The vertical singlet–triplet gap of 1,2,3-triazine, by partitioning

1,2,3-Triazine, C₃H₃N₃, is the planar ring N–N–N–CH–CH–CH, numbered 1 to 6 in that order. The ring atoms lie on a circle in the yz plane, with z pointing from its centre to N2 and numbers increasing from +z towards +y, and outside bonds are radial. Its bonds, and their symmetric copies, are N1–N2 = 1.32, N3–C4 = 1.33, C4–C5 = 1.39 and C–H = 1.09 Å. Ĥ is the Coulomb Hamiltonian of 6 π electrons (36 more are frozen) in 6 orbitals: π₁² π₂² π₃² of Hartree–Fock (RHF) in cc-pVDZ, and the 3 virtual π combinations closest to the STO-3G space. Its rounded integrals define a finite-basis problem, not the continuum one. Energies are in mEh, with totals counted from E(RHF) = −278.631 Eh. The Fock levels are π₁ −613 (27% on N2), π₂ −435 (30% each on N1 and N3), π₃ −414 (41% on C5), π₄ 152 (38% on N2), π₅ 172 (30% each on C4 and C6) and π₆ 396 (22% on C5). Percentages are uncertified weights of orbitals on atoms and, below, of vectors in excitations i → a of the RHF determinant (only the largest are listed). The active orbitals are then relaxed to minimize the mean energy of the two states below (CASSCF), and keep their names.

Bound G = E(triplet) − E(singlet) between the lowest states of each spin in these orbitals (labels in C₂v), from growing sets of perturbatively selected configurations. Bounds are rounded outwards. Widths are taken from the printed bounds; other table entries, intermediate steps and diagnostics use unrounded values.

As an exception, the bounds on G come from the printed bounds on the two energies. The Ritz bound U is rounded up.

Each set starts from the heaviest configuration in its spin's lowest state, as found by an untimed diagonalization. The kept configurations give a Ritz bound U, with residual r. Replacing Ĥ's block among the others by anything smaller gives a lower bound, as a small Schur complement. Two choices are a flat floor q, and a scaled diagonal U + κ(D − U), with D each configuration's mean energy. The best q and κ are found from that whole block, and proved by Cholesky factorizations. For small r, the scaled bound is usually about U − e₂/κ, where e₂ = Σr²/(D − U) is the second-order correction.

The singlet (95 ¹A₁ states) starts from RHF's occupations. Its largest second-order terms are 18.3 (π₂ π₃ → π₄ π₅), 12.1 (π₃² → π₄²) and 12.0 (π₂² → π₅²). With a residual norm of 252.89 and q = 211, the flat bound is 107.10 − √(103.90² + 252.89²) ≈ −166.4.
kept | ms | U | ‖r‖ | q | flat bound | e₂ | κ | scaled bound | state that limits κ
1 | 5 | 3.2 | 253 | 211 | −166.4 | 82.7 | 0.30 | −157.2 | 19% π₃² → π₄²
3 | 4 | −13.5 | 234 | 231 | −163.7 | 63.7 | 0.34 | −148.1 | 31% π₃² → π₄²
7 | 4 | −47.3 | 198 | 261 | −160.1 | 37.5 | 0.48 | −122.7 | 9.7% π₂² π₃² → π₄² π₅²
14 | 4 | −68.4 | 147 | 272 | −133.9 | 17.5 | 0.52 | −103.4 | 12% π₂² π₃² → π₄² π₅²
26 | 4 | −82.1 | 82.5 | 293 | −106.3 | 4.45 | 0.63 | −90.1 | 10% π₁ π₂ π₃ → π₄ π₅ π₆
43 | 6 | −85.8 | 47.9 | 303 | −94.4 | 1.49 | 0.67 | −88.5 | 47% π₃ → π₄
With 26 kept, the scaled bound is 2.3 under the uncertified −87.803, and the flat one 18. Plain U − e₂ is no bound: with 1 kept it gives −79.5, above that −87.803.

The triplet (93 ³A₁ states) starts from π₃ → π₄. Left outside is a state that is 82% π₂ → π₅, too low for a useful κ. With a residual norm of 256.64 and q = 100, the flat bound is 140.45 − √(40.45² + 256.64²) ≈ −119.4.
kept | ms | U | ‖r‖ | q | flat bound | e₂ | κ | scaled bound | state that limits κ
1 | 3 | 180.9 | 257 | 100 | −119.4 | – | – | – | 82% π₂ → π₅
3 | 6 | 162.9 | 267 | 283 | −55.0 | 113 | 0.26 | −35.3 | 36% π₂ π₃ → π₄ π₅
6 | 5 | 118.8 | 214 | 284 | −30.6 | 52.5 | 0.32 | 3.0 | 41% π₂ π₃ → π₄ π₅
15 | 4 | 105.4 | 192 | 286 | −41.0 | 44.8 | 0.34 | −5.2 | 43% π₂ π₃ → π₄ π₅
25 | 5 | 82.0 | 154 | 556 | 28.6 | 22.1 | 0.58 | 40.6 | 16% π₂² → π₄ π₆
42 | 5 | 63.3 | 94.0 | 766 | 49.2 | 6.66 | 0.70 | 52.8 | 15% π₁ π₂ → π₅ π₆
With 25 kept, the scaled bound is 15 under the uncertified 55.627, and the flat one 27. Plain U − e₂ is no bound: with 6 kept it gives 66.3, above that 55.627. Ignoring the signs outside the kept 25, as Gershgorin's discs do, would cut κ from 0.58 to 0.06.

Factorizations show that no other symmetry of either spin in this space falls below its bound. Row by row, with the better lower bound, G lies in [−122.6, 338.1], [−21.8, 311.0], [50.3, 241.5], [63.2, 208.8], [122.7, 172.1] and [138.6, 151.8]. The last is [3.77, 4.14] eV, with a width of 9.2% of the uncertified |G| = 143.4 mEh. In this space the singlet is lower, as row 3 is the first to show.